The best shape of cluster for the extended Hubbard model on the square lattice with diagonal bonds at n = 1/4

Spin-½ electrons move on an infinite two-dimensional lattice. The bond vectors, in the lattice basis, are of two types:
  α (sides): (1,0), (0,1), with t = 1, V = 1.5
  β (diagonals): (1,1), (1,−1), with t = 0.25, V = 0.38
Each site has eight bonds.

  H = Σ_bonds [−t T_ij + V n_i n_j] + Σ_sites U d_i,

with T_ij = Σ_σ (c†_iσ c_jσ + h.c.), n_i = n_i↑ + n_i↓ and d_i = n_i↑ n_i↓. Here U = 12. There are n = 1/4 electrons per site, and e is the ground-state energy per site.

Which of these clusters of five sites gives the highest lower bound on e? Sites are named by position, so 10 is the site at (1,0).
  (a) 00 02 11 21 30
  (b) 00 01 03 12 21
  (c) 01 02 03 10 20
  (d) 01 02 11 20 22
  (e) 00 01 02 03 10
  (f) 00 01 03 11 12
  (g) 01 02 10 11 21
  (h) 01 10 11 12 21
  (i) 00 01 02 10 11

Bounds are rounded outwards (lower ones down, upper ones up). Gaps come from the printed numbers.

Averaging a ground state over the lattice's symmetries keeps its energy and gives equivalent terms equal means. So if a cluster operator h has the same total coefficient, for each type of term, as one cell of H − μ Σ n_i, then e − 0.25μ = ⟨h⟩, which is at least the lowest level λ of h over all sectors of particle number and Sᶻ. Each bound has its own best μ, and a cluster's means refer to a mixture of the lowest states of h with the right density. A cell has two α bonds and two β bonds, so with the sites numbered as listed, equal weights are:
cluster | bonds | shape | weight of a bond (α, β) | of a site
(a) | α 34, β 13 23 45 | tree | 2, 2/3 | 1/5
(b) | α 12, β 24 34 45 | tree | 2, 2/3 | 1/5
(c) | α 12 23 45, β 14 | path | 2/3, 2 | 1/5
(d) | α 12 13, β 23 34 35 | triangle, two dangling sites | 1, 2/3 | 1/5
(e) | α 12 15 23 34, β 25 | triangle, two dangling sites | 1/2, 2 | 1/5
(f) | α 12 24 45, β 14 25 35 | two triangles, one dangling site | 2/3, 2/3 | 1/5
(g) | α 12 14 34 45, β 13 24 35 | three triangles | 1/2, 2/3 | 1/5
(h) | α 13 23 34 35, β 12 14 25 45 | four triangles | 1/2, 1/2 | 1/5
(i) | α 12 14 23 25 45, β 15 24 35 | five triangles | 2/5, 2/3 | 1/5

Upper bounds come from trial states. Uncorrelated sites, filled at random so as to minimize just the on-site terms, have energy 0.235. A Hartree–Fock state in a tripled cell (local spins up to 0.09, hardly any net spin) gives e ≤ −0.6334. Separate strips holding 3/4 of the bonds, in matrix-product states of bond dimension 120, give e ≤ −0.6467. A gap is the distance from a lower bound to −0.6467, relative to the energy 0.235 + 0.6467 = 0.8817 gained over the uncorrelated sites.

Each bound is at its best μ. N lists the particle numbers in one optimal mixture, with uncertified probabilities.
cluster | equal weights | optimized weights | gap | N | seconds
(a) | −2.0225 | −1.2032 | 63% | 1 (0.75), 2 (0.25) | 0.1
(b) | −2.0558 | −1.2143 | 64% | 1 (0.75), 2 (0.25) | 0.1
(c) | −1.2235 | −1.1775 | 60% | 1 (0.75), 2 (0.25) | 0.1
(d) | −1.5540 | −1.1663 | 59% | 1 (0.75), 2 (0.25) | 0.1
(e) | −1.2269 | −1.1446 | 56% | 1 (0.75), 2 (0.25) | 0.1
(f) | −1.3252 | −1.1611 | 58% | 1 (0.75), 2 (0.25) | 0.1
(g) | −1.1953 | −1.1165 | 53% | 1 (0.75), 2 (0.25) | 0.2
(h) | −1.2176 | −1.1148 | 53% | 1 (0.75), 2 (0.25) | 0.1
(i) | −1.1499 | −1.1095 | 52% | 1 (0.75), 2 (0.25) | 0.2

Cluster (i) is best either way. Reweighting helps (b) most, by 0.8415.

The weights of (b), at μ = −4.21, round to
  h = −2 T_12 − 0.26 T_24 − 0.24(T_34 + T_45)/2 − 0.53 d_1 + 2.83 d_2 + 3.17(d_3 + d_5)/2 + 6.53 d_4 + 3 n_1 n_2 + 0.16 n_2 n_4 + 0.6(n_3 n_4 + n_4 n_5)/2 + 1.87 n_1 + 2.1 n_2 − 0.02(n_3 + n_5)/2 + 0.26 n_4.
With 0, 1, 2, … electrons the lowest levels are about 0.00, −0.161, −0.163, −0.115, 0.78, 2.15, 3.96, 5.97, 13.94, 23.35, 35.46. The proved minimum gives e ≥ −0.1630 − 4.21 × 0.25 = −1.2155. A separate certificate, not shown, has less rounded coefficients, and its own minimum over all particle numbers gives −1.2143.

The weights of (h), at μ = −2.19, round to
  h = −2(T_13 + T_23 + T_34 + T_35)/4 − 0.5(T_12 + T_14 + T_25 + T_45)/4 + 7.63(d_1 + d_2 + d_4 + d_5)/4 + 4.37 d_3 + 3(n_1 n_3 + n_2 n_3 + n_3 n_4 + n_3 n_5)/4 + 0.76(n_1 n_2 + n_1 n_4 + n_2 n_5 + n_4 n_5)/4 + 0.98(n_1 + n_2 + n_4 + n_5)/4 + 1.21 n_3.
The levels are about 0.00, −0.568, −0.566, 0.26, 1.15, 3.33, 5.91, 8.93, 12.14, 19.71, 31.42. The proved minimum gives e ≥ −0.5676 − 2.19 × 0.25 = −1.1151. A separate certificate with less rounded coefficients gives −1.1148.

For (i), at μ = −2.12, h is the sum over rows of the coefficient times the average of the operators.
operators | equal share | mean at equal shares (uncertified) | optimized coefficient, rounded
T_ij on α bonds, total −2:
  T_12 | 1/5 | 0.56 | −0.58
  T_14 | 1/5 | 0.49 | −0.01
  T_23 | 1/5 | 0.41 | −1.2
  T_25 | 1/5 | 0.60 | −0.2
  T_45 | 1/5 | 0.52 | −0.01
T_ij on β bonds, total −0.5:
  T_15 | 1/3 | 0.51 | 0.25
  T_24 | 1/3 | 0.55 | −0.09
  T_35 | 1/3 | 0.37 | −0.66
d_i, total 12:
  d_1 | 1/5 | 0.003 | 0.86
  d_2 | 1/5 | 0.01 | 4.34
  d_3 | 1/5 | 0.0006 | 3.91
  d_4 | 1/5 | 0.003 | 0.82
  d_5 | 1/5 | 0.004 | 2.07
n_i n_j on α bonds, total 3:
  n_1 n_2 | 1/5 | 0.03 | 0.57
  n_1 n_4 | 1/5 | 0.02 | 0.7
  n_2 n_3 | 1/5 | 0.01 | −0.3
  n_2 n_5 | 1/5 | 0.03 | 1.07
  n_4 n_5 | 1/5 | 0.02 | 0.96
n_i n_j on β bonds, total 0.76:
  n_1 n_5 | 1/3 | 0.03 | 0.72
  n_2 n_4 | 1/3 | 0.04 | 0.64
  n_3 n_5 | 1/3 | 0.02 | −0.6
n_i, total 2.12:
  n_1 | 1/5 | 0.25 | −0.22
  n_2 | 1/5 | 0.33 | 1.34
  n_3 | 1/5 | 0.14 | 1.47
  n_4 | 1/5 | 0.25 | −0.47
  n_5 | 1/5 | 0.28 | 0
The levels are about 0.00, −0.580, −0.580, −0.08, 1.08, 2.95, 5.53, 9.68, 14.90, 21.35, 31.28. The proved minimum gives e ≥ −0.5805 − 2.12 × 0.25 = −1.1105. A separate certificate with less rounded coefficients gives −1.1095. Equal weights let ⟨n_2⟩ exceed ⟨n_3⟩ by 0.19, and the optimum brings both to about 0.25.

The gap 0.4628 of (i) splits among the terms of H by the difference of their uncertified means:
term | coefficient per site | mean in the bound | in the best trial state | part of the gap
T_ij on α bonds | −2 | 0.4880 | 0.3489 | 0.278
T_ij on β bonds | −0.5 | 0.4773 | 0.2468 | 0.115
d_i | 12 | 0.0026 | 0.0025 | −0.001
n_i n_j on α bonds | 3 | 0.0175 | 0.0354 | 0.054
n_i n_j on β bonds | 0.76 | 0.0280 | 0.0508 | 0.017

Two shapes can share H, each adding its own λ. Pairing (i) with (h) gives −1.1082, and pairing it with (a), (b), (c), (d), (e), (f) or (g) gains nothing at this precision.

Result: −1.1082 ≤ e ≤ −0.6467, a gap of 52%. The lower bound comes from pairing (i) with (h), by a separate certificate that is not shown. The best mean-field energy found, −0.6334, is too high by 0.0133 to 0.4748.

With U and V tripled, the optimized bounds become (a) −1.1858, (b) −1.2006, (c) −1.1571, (d) −1.1325, (e) −1.0953, (f) −1.1235, (g) −0.9991, (h) −0.9864 and (i) −0.9524, so the lead is unchanged.